How many s, p, d and f electrons does Np⁵⁸⁺ have?

Np⁵⁸⁺ (bromine-like neptunium) has 35 electrons and a fixed nucleus, with H = Σᵢ(−½∇ᵢ² − 93/rᵢ) + W (continuum, nonrelativistic, atomic units), where W sums 1/rᵢⱼ over 595 pairs. Let n count the electrons with orbital angular momentum l. Bound ⟨n⟩ in an exact ground state, of energy E.

Bounds are rounded outwards (lower ones down, upper ones up). The gap and percentages come from the printed numbers.

The Hartree–Fock determinant [Ar] 3d¹⁰ 4s² 4p⁵ ²P° gives E ≤ −23643. So for any number t, a lower bound L on H + tn gives, in the ground state, t⟨n⟩ ≥ L − E ≥ L + 23643. Smearing the 35 electrons to Gaussians of width s lowers their repulsion, and their difference from a screening charge (charges q shaped like exp(−r²/a²)) has a positive Coulomb energy. Dropping that square gives Onsager's inequality W ≥ Σᵢu(rᵢ) − D, with u(r) = maxₛ[Σq erf(r/√(a² + s²))/r − 1/(√(2π)s)] and D = ΣΣqq′/√(π(a² + a′²)). That leaves independent electrons, whose lowest levels we add up. At t = 0, (q, a) = (1.6, 0.015), (5.5, 0.043), (16.8, 0.11), (11.1, 0.26) gives D ≤ 4019.14 (the unrounded sum of self-energies near 68.1, 281, 1024, 189 and cross terms near 218, 273, 76.9, 883, 261, 745). At a few radii, with one term for each Gaussian and the smeared electron's self-energy last, adding the terms as rounded:

r | best s | u(r) | screened charge 93 − ru
0.01 | 0.011 | 88 + 137 + 171 + 48 − 36 = 408 | 88.9
0.02 | 0.014 | 67 + 129 + 169 + 48 − 28 = 385 | 85.3
0.05 | 0.023 | 31.7 + 93.8 + 158.2 + 47.4 − 17.3 = 313.8 | 77.3
0.1 | 0.037 | 16.0 + 54.3 + 130.5 + 45.5 − 10.8 = 235.5 | 69.5
0.2 | 0.069 | 8.0 + 27.5 + 81.5 + 39.2 − 5.8 = 150.4 | 62.9
0.5 | 0.20 | 3.20 + 10.99 + 33.53 + 21.51 − 1.99 = 67.24 | 59.4

Lower bounds on the filled levels of −½∇² − 93/r + u are 1s² −3931.62, 2s² −790.92, 2p⁶ −771.92, 3s² −287.48, 3p⁶ −278.28, 3d¹⁰ −261.00, 4s² −143.27, 4p⁵ −139.02, so E ≥ −19912.88 − 4019.14 ≥ −23933. That gap, 290 or 1.2% of the upper bound's size, gets divided by t, so t can't be small, while a large t distorts the atom.

The term tn shifts every level of one l by t, so t > 0 bounds the count from below and t < 0 from above. Each time the screening is refitted and the levels are refilled. An l that the determinant leaves empty is only lowered. The table has the best t of a round series, and, if that gives information, a smaller and a larger one.

l | t | L | count
s | 100 | −23316 | ≥ 3.2
s | 200 | −22803 | ≥ 4.2
s | 500 | −21603 | ≥ 4.0
s | −50 | −24333 | ≤ 13.8
s | −100 | −24858 | ≤ 12.2
s | −200 | −26156 | ≤ 12.6
p | 70 | −23054 | ≥ 8.4
p | 150 | −22101 | ≥ 10.2
p | 300 | −21189 | ≥ 8.1
p | −100 | −25768 | ≤ 21.3
p | −200 | −27740 | ≤ 20.5
p | −500 | −36725 | ≤ 26.2
d | 70 | −23232 | ≥ 5.8
d | 150 | −22494 | ≥ 7.6
d | 300 | −22491 | ≥ 3.8
d | −70 | −25060 | ≤ 20.3
d | −150 | −26427 | ≤ 18.6
d | −300 | −29875 | ≤ 20.8
f | −70 | −24294 | ≤ 9.3
f | −150 | −24906 | ≤ 8.5
f | −300 | −27889 | ≤ 14.2

With the p levels raised by 150, (q, a) = (1.7, 0.016), (5.6, 0.047), (12.8, 0.1), (14.8, 0.25) gives D ≤ 3807.09 and, per electron, the lower bounds 1s² −3945.80, 2s² −799.64, 2p⁶ −631.30, 3s² −292.51, 3d¹⁰ −267.01, 4s² −145.11, 3p⁶ −133.68, 4d⁵ −133.52, so H + tn ≥ −18293.70 − 3807.09 ≥ −22101. Compared with t = 0, the filling has 5 more in 4d, with 5 fewer in 4p. Hence the p count is ≥ (−22101 + 23643)/150 ≥ 10.2.

With the d levels raised by 150, (q, a) = (1.9, 0.016), (6.7, 0.047), (10.8, 0.13), (15.6, 0.26) gives D ≤ 3487.91 and, per electron, the lower bounds 1s² −3960.33, 2s² −816.70, 2p⁶ −798.90, 3s² −299.96, 3p⁶ −291.88, 4s² −147.43, 4p⁶ −143.48, 4f⁹ −127.91, so H + tn ≥ −19005.59 − 3487.91 ≥ −22494. Compared with t = 0, the filling has 1 more in 4p and 9 more in 4f, with 10 fewer in 3d. Hence the d count is ≥ (−22494 + 23643)/150 ≥ 7.6.

With the f levels lowered by 150, (q, a) = (1.8, 0.016), (6.1, 0.045), (16, 0.14), (11.2, 0.26) gives D ≤ 3635.82 and, per electron, the lower bounds 1s² −3957.16, 2s² −811.08, 2p⁶ −793.60, 3s² −294.93, 3p⁶ −286.68, 4f¹⁴ −274.67, 3d³ −271.99, so H + tn ≥ −21269.37 − 3635.82 ≥ −24906. Compared with t = 0, the filling has 14 more in 4f, with 7 fewer in 3d, 2 fewer in 4s and 5 fewer in 4p. Hence the f count is ≤ (−24906 + 23643)/(−150) ≤ 8.5.

Taking the best rows, and that each count lies between 0 and 35:

l | determinant | certified
s | 2 + 2 + 2 + 2 | 4.2 to 12.2
p | 6 + 6 + 5 | 10.2 to 20.5
d | 10 | 7.6 to 18.6
f | 0 | 0.0 to 8.5

The lower bounds account for 22.0 of the 35 electrons, or 63%. The table shows a positive mean count for s, p and d, and leaves that open for f.